Is there a gap in a qutrit chain with the moves 10 ↔ 12 and 20 ↔ 21?

Each site of an infinite chain has the states |0⟩, |1⟩, |2⟩, and H = Σhᵢ, where hᵢ acts on 2 consecutive sites as P₁ + P₂ + P₃, with orthogonal projectors on
P₁: 3|10⟩ + |12⟩
P₂: 2|20⟩ − |21⟩
P₃: the span of |02⟩, |11⟩
Bound Δ, the infimum of the positive spectrum over all finite defects and domain walls between zero-energy states.

All bounds are rounded outwards (lower ones down, upper ones up). The percentage width comes from the printed bounds.

Up to period 3, the repeating patterns on which no term acts are 0 and 2.

Upper bounds. H maps a finite defect in such patterns only to other shapes and positions of it, and any positive level among these is at least Δ. A search of hundreds of defects for low levels gave these examples:
- …000 11 222… and …000 110 222… form a closed class, which stays in place. On it 10H = [[11,3], [3,29]]. Here the lowest level is (20 − 3√10)/10 ≤ 1.052.
- …000 222… cannot move. On it H = 1.
- …000 1 222… and …000 10 222… form a closed class, which stays in place. On it 10H = [[1,3], [3,19]]. Here the lowest level is (10 − 3√10)/10 ≤ 0.0513168.

On 3 sites, h₁+h₂ splits the strings on which it acts into connected classes:
002 (and 2 more with this spectrum): 1
010 012 (and 1 more with this spectrum): [[9,3], [3,1]]/10, eigenvalues 0, 1
020 021 (and 1 more with this spectrum): [[9,−2], [−2,6]]/5, eigenvalues 1, 2
100 101 120 121: [[9,0,3,0], [0,9,0,3], [3,0,9,−4], [0,3,−4,3]]/10, characteristic polynomial x(x − 1)(10x² − 20x + 9), eigenvalues 0, (10 − √10)/10, 1, (10 + √10)/10
102 122: [[19,3], [3,1]]/10, characteristic polynomial 10x² − 20x + 1, eigenvalues (10 − 3√10)/10, (10 + 3√10)/10
111: 2
200 202 210 212: [[8,0,−4,0], [0,18,0,−4], [−4,0,11,3], [0,−4,3,3]]/10, characteristic polynomial 125x⁴ − 500x³ + 625x² − 250x + 18, eigenvalues 0.0914, 0.582, 1.42, 1.91
201 211: [[4,−2], [−2,6]]/5, characteristic polynomial 5x² − 10x + 4, eigenvalues (5 − √5)/5, (5 + √5)/5

Lower bounds. Let εₘ be the least nonzero level of m consecutive terms with open ends. Terms more than 1 apart commute, so their products are ≥ 0, and ‖h‖ ≤ 1. Squaring the block and adding its translates, as Knabe did, then gives Δ ≥ (mεₘ − 1)/(m − 1), which no length below makes positive. More flexibly, a semidefinite program makes Σᵢⱼhᵢhⱼ/(m − |i − j|) − γΣhᵢ/m + Y⊗1 − 1⊗Y ≥ 0 on the block, where Y acts on the excited states of m − 1 terms, within each class of strings that they connect. Over all translates Y cancels and only distant products are missing, so H² ≥ γH and Δ ≥ γ.
m | largest matrix | εₘ ≥ | in the class of | unknowns in Y | γ | seconds
2 | 4 | 0.0513 | 102 | 4 | fails (≈ −0.093) | 0.03
3 | 8 | 0.0513 | 0102 | 34 | 0.0513166 | 0.1
4 | 16 | 0.0513 | 00102 | – | not run | 0.06
5 | 32 | 0.0513 | 000102 | – | not run | 0.1
6 | 64 | 0.0513 | 0000102 | – | not run | 0.3
7 | 128 | 0.0513 | 00000102 | – | not run | 0.5
8 | 256 | 0.0513 | 000000102 | – | not run | 2

What mattered at m = 3. Each version of that inequality is limited by a worst block state (uncertified), whose products at distance 0, 1, … add up to about the best γ, in units of its energy. With Y = 0 it has 33, 50, 17% of its energy on successive terms (averaged over degenerate states), whereas Y forces equal shares.
version | % of its energy in the leading parts of h | products by distance | γ
Y = 0 | P₁: 50, P₃: 50 | 1.000, −1.423, ≈0 | none
no products beyond distance 1 | P₂: 50, P₃: 38, P₁: 12 | 1.0000, −0.9587 | 0.0412
full | P₁: 50, P₃: 50 | 1.0000, −0.9487, ≈0 | 0.0513166

So 0.0513166 ≤ Δ ≤ 0.0513168, a width of under 0.001% of the upper bound.